Bounds on the spin states of ions of spin 1/2 and 3/2 joined by a ligand at 135°

The cluster has six orbitals and eight electrons, with model parameters in eV:
- ion A: orbital d₁ at ε = −5; U = 8
- ligand L: orbitals x and y at ε = −8; U = 4, J = 0.8
- ion B: orbitals d₁, d₂ and d₃ at ε = −17; U = 8, J = 1
Each atom has Σ εᵢnᵢ + U Σ nᵢ↑nᵢ↓, plus Kanamori's (U − 5J/2)nᵢnⱼ − 2J Sᵢ·Sⱼ + J(c†ᵢ↑c†ᵢ↓cⱼ↓cⱼ↑ + h.c.) for each pair of its orbitals. The hopping −t Σσ (c†ᵢσ cⱼσ + h.c.) has t = 1.39 for A(d₁)–L(x); t = −1.39 for B(d₁)–L(x); t = 0.57 for A(d₁)–L(y) and B(d₁)–L(y).

E(S) is this finite model's lowest energy with total spin S, measured from −57 eV, the rounded minimum without hopping. Which spin is lowest, and how much of the Hilbert space does a proof need?

Bounds are rounded outwards (lower ones down, upper ones up, after a tiny safety margin that can shift even round values). Unless stated otherwise, differences and percentages come from the printed numbers.

Write n(s) for an atom with n electrons and spin s. The atomic multiplets used below are
- A: 0(0) at 0; 1(1/2) at −5; 2(0) at −2
- L: 2(1) at −14.4; 2(0) at −12.8 and −11.2; 3(1/2) at −16; 4(0) at −16
- B: 2(1) at −29; 3(3/2) at −36; 3(1/2) at −33; 4(1) at −33; 4(0) at −31

Sort the states of spin S into classes by the multiplet on each atom. If a state's parts have lengths xₖ, then ⟨H⟩ ≥ Σ fₖxₖ² − 2Σ τₖₗxₖxₗ, where fₖ is class k's atomic energy and τₖₗ, for l < k, is the norm of the hopping between two classes. So this comparison matrix's lowest eigenvalue bounds E(S) from below. H also conserves the parity of the electron count in each of {A(d₁), L(x), L(y), B(d₁)}, B(d₂) and B(d₃), so each parity sector can have its own matrix, and E(S) is at least the least of their bounds. Numerically a lowest state lies in (even, odd, odd) for S = 1 and 2. There the matrix has 12 classes for S = 1 and four classes for S = 2.

class | A L B | f | τ to earlier rows, S = 1 | τ to earlier rows, S = 2 | x² at the bound, S = 1 | true weight
1 | 1(1/2) 4(0) 3(3/2) | 0 | – | – | 0.565 | 0.721
2 | 1(1/2) 3(1/2) 4(1) | 3 | 1.50 to 1 | 1.50 to 1 | 0.214 | 0.132
3 | 1(1/2) 4(0) 3(1/2) | 3 | 1.50 to 2 | no such state | 0.039 | 0.0004
4 | 2(0) 3(1/2) 3(3/2) | 3 | 1.50 to 1 | 1.50 to 1 | 0.120 | 0.127
5 | 1(1/2) 3(1/2) 4(0) | 5 | 1.50 to 3 | no such state | 0.002 | <10⁻⁵
6 | 2(0) 3(1/2) 3(1/2) | 6 | 1.50 to 3 | no such state | 0.009 | 0.0006
7 | 2(0) 2(1) 4(1) | 7.6 | 1.50 to 2, 0.867 to 4, 1.23 to 6 | 1.50 to 2, 1.50 to 4 | 0.015 | 0.002
8 | 0(0) 4(0) 4(1) | 8 | 2.12 to 2 | no such state | 0.011 | 0.003
9 | 2(0) 2(0) 4(1) | 9.2 | 1.50 to 2, 1.23 to 4, 0.867 to 6 | no such state | 0.012 | 0.008
10 | 2(0) 2(1) 4(0) | 9.6 | 1.50 to 5, 1.50 to 6 | no such state | 0.0004 | <10⁻⁵
11 | 2(0) 4(0) 2(1) | 10 | 1.73 to 4, 1.23 to 6 | no such state | 0.004 | 0.002
12 | 2(0) 2(0) 4(1) | 10.8 | 1.50 to 2, 1.23 to 4, 0.867 to 6 | no such state | 0.009 | 0.004

With their entries unrounded, the matrices' lowest eigenvalues are at least −1.617 and −1.218. Next, keep all states below a cut in f. Alone they give an upper bound. Keeping their coupling to the rest, whose own block is replaced by floors from its comparison matrix, gives a lower bound. For S = 1 the cuts keep 1, 33, 68 and 90 of 105 states. The last row is a verified diagonalization, and the others took 0.2 s in all.

method | E(1) | E(2)
classes by charge alone | ≥ −1.995 | ≥ −1.239
classes by multiplet | ≥ −1.874 | ≥ −1.239
classes by multiplet and parity | ≥ −1.617 | ≥ −1.218
cut at 1 eV | [−1.617, 0.001] | [−1.218, 0.001]
cut at 6 eV | [−1.278, −1.100] | [−1.161, −1.100]
cut at 10 eV | [−1.266, −1.209] | [−1.161, −1.160]
cut at 16 eV | [−1.266, −1.265] | [−1.161, −1.160]
all states | [−1.2660, −1.2659] | [−1.1606, −1.1605]

For S = 1 the multiplet bound in the sector shown misses the last row's upper end by 0.3511 eV, or 28% of |E(1)|, which measures the gain from hopping. Making the true state's couplings between classes all negative accounts for 0.2% of the unrounded slack; that part is interference around loops of classes. The ground state is a triplet, as the same diagonalization puts the spins not shown at or above 0.73 eV, and the quintet is 105.3 to 105.5 meV higher. Given its upper bound, the rows down to classes by charge alone already exclude the other spin shown.

With every hopping scaled, the bound by multiplet and parity and a numerical eigenvector give these brackets.

factor | E(1) | E(2) | width/|E(1)|
0.25 | [−0.0949, −0.0926] | [−0.09233, −0.09178] | 2.5%
0.5 | [−0.389, −0.355] | [−0.3516, −0.3447] | 9.6%
1.5 | [−3.510, −2.523] | [−2.348, −2.195] | 39%
2 | [−5.712, −4.011] | [−3.611, −3.341] | 42%